The order of the levels of a sum of inverse powers

In the continuum in three dimensions, H = −∇² + V(r) (ħ = 1, mass ½), with V(r) = −1/√r − 2/r. A level's label starts with its number of radial nodes plus one. In what order do the lowest levels come, and how short a proof does each step have?

Bounds are rounded outwards (lower ones down, upper ones up), and each staircase's heights away from the curve that it bounds, sometimes with an extra margin. Gaps between levels come from the printed numbers.

At a fixed energy ε, w = √r times the radial function obeys w″ = Qw in the variable ln r, with Q = (ℓ + ½)² + r²(V − ε). By Sturm's theorem its zeros count the sector's levels below ε, and raising Q can only remove zeros. So a staircase above Q can prove that one level is below ε, and a staircase below Q that the next is above. The table lists consecutive levels from a validated integration, with the running number of states, not counting spin. It then gives the gap to the next level, between the middles of their intervals and relative to the lower one's binding energy, a separating ε, and the fewest steps found for the two staircases, with at most 60 each and round radii.

level | E between | states | gap | ε | steps
1s | −1.991 and −1.990 | 1 | 61% | −1 | 4 + 3
1p | −0.7841 and −0.7840 | 4 | 4.3% | – | none found
2s | −0.7501 and −0.7500 | 5 | 35% | −0.56 | 7 + 3
1d | −0.4845 and −0.4844 | 10 | 3.4% | −0.479 | 51 + 45
2p | −0.4679 and −0.4678 | 13 | 3.2% | – | none found
3s | −0.4529 and −0.4528 | 14 | 22% | −0.38 | 12 + 3
1f | −0.35318 and −0.35317 | 21 | 2.8% | −0.35 | 45 + 42
2d | −0.34333 and −0.34332 | 26 | 2.8% | – | none found
3p | −0.33374 and −0.33373 | 29 | – | – | –

Three of these pairs of staircases are written out below. On a step of height ±k², let a be k times its length in ln r. Then y = w′/w becomes k(y + k tanh a)/(k + y tanh a) for +k², and k(y − k tan a)/(k + y tan a) for −k². A finite first step starts w at y = k, and the last step adds a zero if it's entered with y < −k. A wall is an infinitely high step, which starts w at zero or ends the count. Each row gives the radius where a step ends, its height (proved in interval arithmetic), a, the new y and the zeros so far. The proof itself uses unrounded a and y.

For 1s < −1, Q = 0.25 − 2r − r^(3/2) + r², and a staircase above Q must give at least one zero:
r | height | a | y | zeros
0.69 | 0.26 | – | 0.5099 | 0
3.4 | −1.22 | 1.762 | −4.480 | 0
6.2 | 10.86 | 1.980 | 4.239 | 1
∞ | wall | – | – | 1

For 1p > −1, Q = 2.25 − 2r − r^(3/2) + r², and a staircase below Q must give no zeros:
r | height | a | y | zeros
0.86 | 0.472 | – | 0.6870 | 0
5 | −0.584 | 1.345 | −0.5374 | 0
∞ | 6.069 | – | k ≈ 2.464 | 0

For 2s < −0.56, Q = 0.25 − 2r − r^(3/2) + 0.56r², and a staircase above Q must give at least two zeros:
r | height | a | y | zeros
0.255 | 0.26 | – | 0.5099 | 0
0.54 | −0.35 | 0.4439 | 0.1621 | 0
0.9 | −1.06 | 0.5259 | −0.3990 | 0
2.7 | −1.95 | 1.534 | 5.665 | 1
6.6 | −5.5 | 2.096 | −3.066 | 1
9.8 | 3.76 | 0.7665 | 91.68 | 2
∞ | wall | – | – | 2

For 1d > −0.56, Q = 6.25 − 2r − r^(3/2) + 0.56r², and a staircase below Q must give no zeros:
r | height | a | y | zeros
2.35 | 1.04 | – | 1.020 | 0
8.5 | −0.97 | 1.266 | −0.4921 | 0
∞ | 4.928 | – | k ≈ 2.220 | 0

For 3s < −0.38, Q = 0.25 − 2r − r^(3/2) + 0.38r², and a staircase above Q must give at least three zeros:
r | height | a | y | zeros
0.195 | 0.3 | – | 0.5477 | 0
0.39 | −0.2 | 0.3100 | 0.2905 | 0
0.61 | −0.7 | 0.3742 | −0.03352 | 0
0.94 | −1.3 | 0.4930 | −0.6565 | 0
2.7 | −2.2 | 1.565 | 3.404 | 1
3.6 | −6.8 | 0.7502 | 0.4394 | 1
5.6 | −8.8 | 1.311 | −6.879 | 1
11 | −12.2 | 2.358 | −1.148 | 2
13 | −8.4 | 0.4842 | −3.375 | 2
15.5 | −0.4 | 0.1112 | −8.529 | 2
22 | 37 | 2.130 | 7.203 | 3
∞ | wall | – | – | 3

For 1f > −0.38, Q = 12.25 − 2r − r^(3/2) + 0.38r², and a staircase below Q must give no zeros:
r | height | a | y | zeros
4.6 | 1.22 | – | 1.105 | 0
14 | −2.09 | 1.609 | −2.050 | 0
∞ | 6.34 | – | k ≈ 2.518 | 0